Where the heavier nuclei go in LiH₆⁸⁺ as a piece of the triangular lattice

Sites 1–7 are fixed in the xy plane at (0,0), (0,2), (1,1), (2,0), (2,2), (4,0) and (4,2), with x in units of 0.35 and y in units of 0.35√3. Arrangement I has Li on 1; II has Li on 3; III has Li on 4; IV has Li on 6. The other sites hold protons. An electron in ℝ³ has H = −½Δ − Σ Zᵢ/rᵢ in atomic units, Zᵢ being the 7 charges and rᵢ its distances to them. How do I, II, III and IV rank by the ground energy E, and by E + U with the nuclear repulsion U?

Bounds are rounded outwards (lower ones down, upper ones up). Differences and the percentage come from the printed bounds.

First, each one's point group, its repulsion, and the upper bound from an atomic orbital exp(−Zᵢrᵢ) on the best site:
I (Cs): U = 12/0.7 + 7/√1.47 + 10/1.4 + 4/√3.43 is in [32.2190, 32.2191]. Site 1 feels the potential 2/0.7 + 1/1.21 + 2/1.4 + 1/1.85 ≈ 5.65, and gives E ≤ −10.0.
II (C₂v): U = 16/0.7 + 9/√1.47 + 6/1.4 + 2/√3.43 is in [35.6458, 35.6459]. Site 3 feels the potential 4/0.7 + 2/1.21 ≈ 7.37, and gives E ≤ −11.5.
III (Cs): U = 14/0.7 + 7/√1.47 + 10/1.4 + 2/√3.43 is in [33.9962, 33.9963]. Site 4 feels the potential 3/0.7 + 1/1.21 + 2/1.4 ≈ 6.54, and gives E ≤ −10.8.
IV (Cs): U = 10/0.7 + 9/√1.47 + 10/1.4 + 4/√3.43 is in [31.0114, 31.0115]. Site 6 feels the potential 1/0.7 + 2/1.21 + 2/1.4 + 1/1.85 ≈ 5.05, and gives E ≤ −9.47.

By Lieb's monotonicity theorem, E can't fall if none of the 21 distances shrinks. No matching of equal nuclei does that for any two of I, II, III and IV.

Write E = −k²/2. Relative to −½Δ + k²/2, each k/rᵢ has the eigenvalue 1/n on the nth shell of Sturmians (hydrogen orbitals with exponent k) about its site. Raising these to 1/(N+1) past shell N can only strengthen the attraction, and dropping them only weaken it, so finite matrices enclose E (Birman–Schwinger). The table has these enclosures, and how many of the 6 pairs they order.
N | I | II | III | IV | by E | by E+U | time
2 | [−13.1, −7.6] | [−13.5, −8.6] | [−13.3, −8.0] | [−12.8, −6.9] | 0 | 0 | 50 ms
4 | [−11.0, −9.8] | [−11.99, −11.19] | [−11.44, −10.46] | [−10.4, −9.2] | 3 | 5 | 80 ms
6 | [−10.66, −10.32] | [−11.84, −11.61] | [−11.23, −10.94] | [−10.06, −9.71] | 6 | 6 | 0.2 s
9 | [−10.58, −10.46] | [−11.782, −11.709] | [−11.159, −11.067] | [−9.97, −9.84] | 6 | 6 | 2.1 s

With the best bounds above, the differences in E are III − II in [0.55, 0.72], I − III in [0.48, 0.70] and IV − I in [0.49, 0.74]. So II < III < I < IV. The widest enclosure is 7.5% of the least difference between II and IV, 1.739. The differences in E + U are I − IV in [0.46, 0.72], III − I in [1.07, 1.30] and II − III in [0.93, 1.10]. So IV < I < III < II.